E⊗e Jahn–Teller model with spin–orbit splitting: lowest level of a sector

A doublet (σz = ±1, σ₊ = σ₋† = |↑⟩⟨↓|) couples to the two circular components a and b of an untruncated vibration. In units of a's quantum,
H = a†a + b†b + 0.1σz + 0.4(aσ₊ + a†σ₋) + 0.4(b†σ₊ + bσ₋).
Enclose the lowest energy E among the states that H connects to |0,0,↑⟩ (no quanta in a, none in b).

Bounds are rounded outwards (lower ones down, upper ones up). Gaps, misses and percentage errors come from the printed numbers.

bσ₋ annihilates |0,0,↑⟩, and a†σ₋ and b†σ₊ alternately generate |0,0,↑⟩, |1,0,↓⟩, |1,1,↑⟩, |2,1,↓⟩, |2,2,↑⟩, …. In this chain d(n) = ⟨n|H|n⟩ and β(n) = ⟨n−1|H|n⟩², counting sites from 0.
|j,j,↑⟩: d(2j) = j + j + 0.1 = 2j + 0.1, β(2j) = 0.16j.
|j+1,j,↓⟩: d(2j+1) = (j+1) + j − 0.1 = 2j + 0.9, β(2j+1) = 0.16(j+1).
Thus d = 0.1, 0.9, 2.1, 2.9, 4.1, 4.9, 6.1, 6.9, … and β = 0, 0.16, 0.16, 0.32, 0.32, 0.48, 0.48, 0.64, ….

For any weight q > 0, a link can lower the energy by at most qψ(n)² + (β/q)ψ(n−1)², by a completed square. So H ≥ diag R, with R(n) = d(n) − q(n) − β(n+1)/q(n+1) and q(0) = 0. The weights q(2j) = 0.8j and q(2j+1) = 0.8(j+1) give
R(2j) = 2j + 0.1 − 0.8j − 0.2 = 1.2j − 0.1,
R(2j+1) = 2j + 0.9 − 0.8(j+1) − 0.2 = 1.2j − 0.1.
So R = −0.1, −0.1, 1.1, 1.1, 2.3, … and E ≥ R(0) = −0.1.

Now keep sites 0 to 3 exact. For the tail, q(2j) = 1.25j and q(2j+1) = 1.25(j+1) give
R(2j) = 2j + 0.1 − 1.25j − 0.128 = 0.75j − 0.028,
R(2j+1) = 2j + 0.9 − 1.25(j+1) − 0.128 = 0.75j − 0.478.
Beyond site 3, R(n) ≥ R(5) = 1.022 ≥ x = −0.0779, so there the pivots of H − x, eliminated inwards by p(n) = d(n) − x − β(n+1)/p(n+1), are at least q(n). From q(4) = 2.5, rounding down:
p(3): 2.9779 − 0.32/2.5 → 2.8499
p(2): 2.1779 − 0.32/2.8499 → 2.0656
p(1): 0.9779 − 0.16/2.0656 → 0.9004
p(0): 0.1779 − 0.16/0.9004 → 0.0002
All are positive, so E ≥ −0.0779. The state ψ = (50, −22, 4, −1) has Σψ² = 3001 and Σdψ² = 250 + 435.6 + 33.6 + 2.9 = 722.1, and the links subtract 2(1100√0.16 + 88√0.16 + 4√0.32) ≥ 954.92, so ⟨H⟩ ≤ (722.1 − 954.92)/3001 ≤ −0.0775.

The coupling lowers the level by S = d(0) − E ≈ 0.178. Each row is a separate certificate, whose pivots keep more digits than the worked ones.
last site kept | lower (pivots) | upper (chain cut there) | gap/S | time
1 | −0.087 | −0.065 | 0.12 | 2 ms
2 | −0.07783 | −0.07707 | 0.0043 | 2 ms
3 | −0.077727 | −0.077696 | 1.7e-4 | 3 ms
4 | −0.07771464 | −0.07771407 | 3.2e-6 | 2 ms
5 | −0.077714507 | −0.077714495 | 6.7e-8 | 3 ms

The bound −0.1 misses by 13% of S, of which 34% is ⟨R⟩ − R(0) and 66% the dropped squares. Uncertified, ⟨a†a⟩ ≈ 0.170, ⟨b†b⟩ ≈ 0.00637 and ⟨σz⟩ ≈ 0.672.

Second-order perturbation theory about site 0 gives 0.1 − 0.16/0.8 ≈ −0.100, which is too low by 13% of S. Fourth order adds (0.16/0.8²)(0.16/0.8 − 0.16/2) ≈ 0.030, and the sum, −0.070, is too high by 4.3% of S.

With the couplings scaled by λ, new round weights, and the miss and S taken from each row's upper bound:
λ | bound from the least R | E | its miss/S
0.25 | 0.087500 | [0.087614, 0.087615] | 0.93%
0.5 | 0.05000 | [0.05171, 0.05172] | 3.6%
1.5 | −0.2800 | [−0.2626, −0.2625] | 4.8%
2 | −0.5400 | [−0.4864, −0.4863] | 9.2%
3 | −1.0700 | [−1.0242, −1.0241] | 4.1%